One electron in He₂H⁴⁺, with neighbouring nuclei 0.8 bohr apart

Nuclei of charges 1, 2 and 2 are fixed with the last two 0.8 bohr from the first, at a right angle. In atomic units and in the continuum, an electron has h = −∇²/2 − Σ Zₖ/rₖ. Bound its lowest level E.

Final and intermediate bounds are rounded outwards (lower ones down, upper ones up), with their coefficients and those of P rounded in the safe direction and distances between nuclei down. Gaps come from the printed bounds.

1. The united atom. With kinetic shares 1/5, 2/5, 2/5, h is an average of atoms of charge 5, so E ≥ −5²/2 = −12.5.

2. One function on each nucleus. With K = (κ² − ∇²)/2, each 1/rₖ is K/κ on e^(−κrₖ) and at most K/(2κ) on its K-orthogonal complement (Coulomb Sturmians). In K's inner product their normalized overlap is S = (1 + κd)e^(−κd) at distance d. So h's nth level is at least −κ²/2 if Σ Zₖ + λₙ ≤ 2κ, where λₙ is the nth largest eigenvalue of SₖₗZₗ.
At κ = 3.66, S is at most 0.2102 (d = 0.8) and 0.0818 (d = 0.8√2), and λ₁ is at most the largest row sum with the weights 0.65, 1, 1:
nucleus 1: 1 + (4·0.2102)/0.65 ≤ 2.294
nuclei 2 and 3: 2 + 0.65·0.2102 + 2·0.0818 ≤ 2.301
As 5 + 2.301 ≤ 2·3.66, E ≥ −3.66²/2 ≥ −6.698.

3. Sharing between pairs of nuclei. Take a charge 1/2 from each end of 1–2, 1–3 and a charge 3/2 from each end of 2–3, and share the kinetic energy in proportion to charge. That makes h an average of diatomics h′ with charges 5/2 and 5/2. Rounding a length down only lowers the lowest level of h′ (Lieb and Simon). Let R be a diatomic's length, and r₁ and r₂ the distances to its ends. Put ξ = (r₁ + r₂)/R, η = (r₂ − r₁)/R, x = η² and ψ = (ξ + c)^σ·e^(−pξ)P(x), with σ = 5R/(2p) − 1. Then h′ψ/ψ + 2p²/R² = (GP/P − f)/(2r₁r₂), where y = 1/(ξ + c),
f = σ[2pc + σ + 1 − 2(p(c² − 1) + cσ)y + (σ − 1)(c² − 1)y²] and GP = (1 − x)(p²P − 2P′ − 4xP″) + 4xP′.
By Barta's inequality, P > 0 and GP ≥ P·max f prove that h′ is at least −2p²/R². P comes from the power series, and a polynomial is nonnegative on [0, 1] if its coefficients' running sums are.
R = 0.8, p = 1.49: σ = 4/2.98 − 1 ≈ 0.34228, and c = 0.9 gives f ≤ 1.378 − 0.017y + 0.043y² ≤ 1.381 for 0 < y ≤ 1/1.9. P = 1 + 0.41x + 0.05x² has GP − 1.381P = 0.0191 − 0.016069x + 0.131714x² − 0.111005x³, with running sums 0.0191, 0.003031, 0.134745, 0.02374. So h′ ≥ −2·1.49²/0.8² ≥ −6.938.
R = 1.13, p = 1.95: σ = 5.65/3.9 − 1 ≈ 0.44872, and c = 0.9 gives f ≤ 2.226 − 0.029y + 0.048y² ≤ 2.226 for 0 < y ≤ 1/1.9. P = 1 + 0.78x + 0.17x² has GP − 2.226P = 0.0165 + 0.06717x + 0.702055x² − 0.646425x³, with running sums 0.0165, 0.08367, 0.785725, 0.1393. So h′ ≥ −2·1.95²/1.13² ≥ −5.956.
Hence E ≥ −0.4·6.938 − 0.6·5.956 ≥ −6.349.

4. A trial state. Put (3 + 3s + s²)e^(−s) at the centre of charge, with s = 3.8r. Its kinetic energy is (3/22)·3.8², and its potential is 3.8·v(s), with v = 1/s − (1/s + 148/99 + 98s/99 + 4s²/11 + 2s³/27 + 2s⁴/297)e^(−2s).
Charge 1 at distance 0.8√0.32: s ≤ 1.7197 and v ≥ 0.41177.
Charge 4 at distance 0.8√0.52: s ≤ 2.1922 and v ≥ 0.37130.
So E ≤ (3/22)·3.8² − 3.8·(0.41177 + 4·0.37130) ≤ −5.239.

Result: −6.349 ≤ E ≤ −5.239. Relative to the trial state's total binding, 5.239, the gaps are 139% (united atom), 27.8% (Sturmians) and 21.2% (pairs of nuclei). A Gaussian basis gives −5.586 (uncertified), 0.763 above the lower bound and 0.347 below the upper. The nuclei repel by 4/0.8 + 4/(0.8√2) ≥ 8.535, so the total is at least 2.186, above the −2 of separated nuclei.

Second case. Nuclei of charges 1, 2 and 2 are fixed with the last two 1.65 bohr from the first, at a right angle.

1. The united atom. As in the last case.

2. One function on each nucleus.
At κ = 3.51, S is at most 0.0208 (d = 1.65) and 0.0026 (d = 1.65√2), and λ₁ is at most the largest row sum with the weights 0.082, 1, 1:
nucleus 1: 1 + (4·0.0208)/0.082 ≤ 2.015
nuclei 2 and 3: 2 + 0.082·0.0208 + 2·0.0026 ≤ 2.007
As 5 + 2.015 ≤ 2·3.51, E ≥ −3.51²/2 ≥ −6.161.

3. A ball around each nucleus. For any vector field F, −∇² ≥ div F − F². Take F outward, of size Z(1 − x²) with x = r/a, in disjoint balls of radius a, and zero outside. In a ball that leaves the potential −W, with W ≤ Z²(1 − x²)²/2 + 2Zx/a + Σ Zₖ/(dₖ − ax), summed over the other nuclei at distances dₖ. That sum is convex, so it lies below its chord. The resulting quartic is convex for x ≥ 0.6, and below that x² − x⁴/2 ≥ 0.82x². Outside the balls the attraction is harmonic, so it peaks on a surface, where it's below W. Hence E ≥ −max W.
Nucleus 1, a = 0.66: the chord runs from 4/1.65 ≤ 2.425 to 4/0.99 ≤ 4.041, so
W ≤ 2.925 + 4.647x − x² + x⁴/2 ≤ max(2.925 + 0.6·4.647 − 0.36·0.82, 7.072) = 7.072.
Nuclei 2 and 3, a = 0.99: the chord runs from 1/1.65 + 2/2.333 ≤ 1.464 to 1/0.66 + 2/1.343 ≤ 3.005, so
W ≤ 3.464 + 5.582x − 4x² + 2x⁴ ≤ max(3.464 + 0.6·5.582 − 0.36·3.28, 7.046) = 7.046.
So E ≥ −7.072.

4. A trial state. Put e^(−s) at nucleus 2, with s = 2r. Its kinetic energy is (1/2)·2², and its potential is 2·v(s), with v = 1/s − (1/s + 1)e^(−2s).
Charge 2 at the centre: v = 1.
Charge 1 at distance 1.65: s = 3.3 and v ≥ 0.30125.
Charge 2 at distance 1.65√2: s ≤ 4.6670 and v ≥ 0.21416.
So E ≤ (1/2)·2² − 2·(2 + 0.30125 + 2·0.21416) ≤ −3.459.

Result: −6.161 ≤ E ≤ −3.459. Relative to the trial state's total binding, 3.459, the gaps are 261% (united atom), 78.1% (Sturmians) and 104% (balls). A Gaussian basis gives −3.672 (uncertified). The nuclei repel by 4/1.65 + 4/(1.65√2) ≥ 4.138, so the total is at least −2.023, which doesn't exclude binding below −2.

Third case. Nuclei of charges 1, 2 and 2 are fixed with the last two 2 bohr from the first, at a right angle.

1. The united atom. As in the last case.

2. One function on each nucleus.
At κ = 3.51, S is at most 0.0072 (d = 2) and 0.0006 (d = 2√2), and λ₁ is at most the largest row sum with the weights 0.029, 1, 1:
nucleus 1: 1 + (4·0.0072)/0.029 ≤ 1.994
nuclei 2 and 3: 2 + 0.029·0.0072 + 2·0.0006 ≤ 2.002
As 5 + 2.002 ≤ 2·3.51, E ≥ −3.51²/2 ≥ −6.161.

3. A ball around each nucleus.
Nucleus 1, a = 0.8: the chord runs from 4/2 = 2 to 4/1.2 ≤ 3.334, so
W ≤ 2.5 + 3.834x − x² + x⁴/2 ≤ max(2.5 + 0.6·3.834 − 0.36·0.82, 5.834) = 5.834.
Nuclei 2 and 3, a = 1.2: the chord runs from 1/2 + 2/2.828 ≤ 1.208 to 1/0.8 + 2/1.628 ≤ 2.479, so
W ≤ 3.208 + 4.605x − 4x² + 2x⁴ ≤ max(3.208 + 0.6·4.605 − 0.36·3.28, 5.813) = 5.813.
So E ≥ −5.834.

4. A trial state. Put e^(−s) at nucleus 2, with s = 2r. Its kinetic energy is (1/2)·2², and its potential is 2·v(s), with v = 1/s − (1/s + 1)e^(−2s).
Charge 2 at the centre: v = 1.
Charge 1 at distance 2: s = 4 and v ≥ 0.24958.
Charge 2 at distance 2√2: s ≤ 5.6569 and v ≥ 0.17676.
So E ≤ (1/2)·2² − 2·(2 + 0.24958 + 2·0.17676) ≤ −3.206.

Result: −5.834 ≤ E ≤ −3.206. Relative to the trial state's total binding, 3.206, the gaps are 290% (united atom), 92.2% (Sturmians) and 82.0% (balls). A Gaussian basis gives −3.317 (uncertified). The nuclei repel by 4/2 + 4/(2√2) ≥ 3.414, so the total is at least −2.42, which doesn't exclude binding below −2.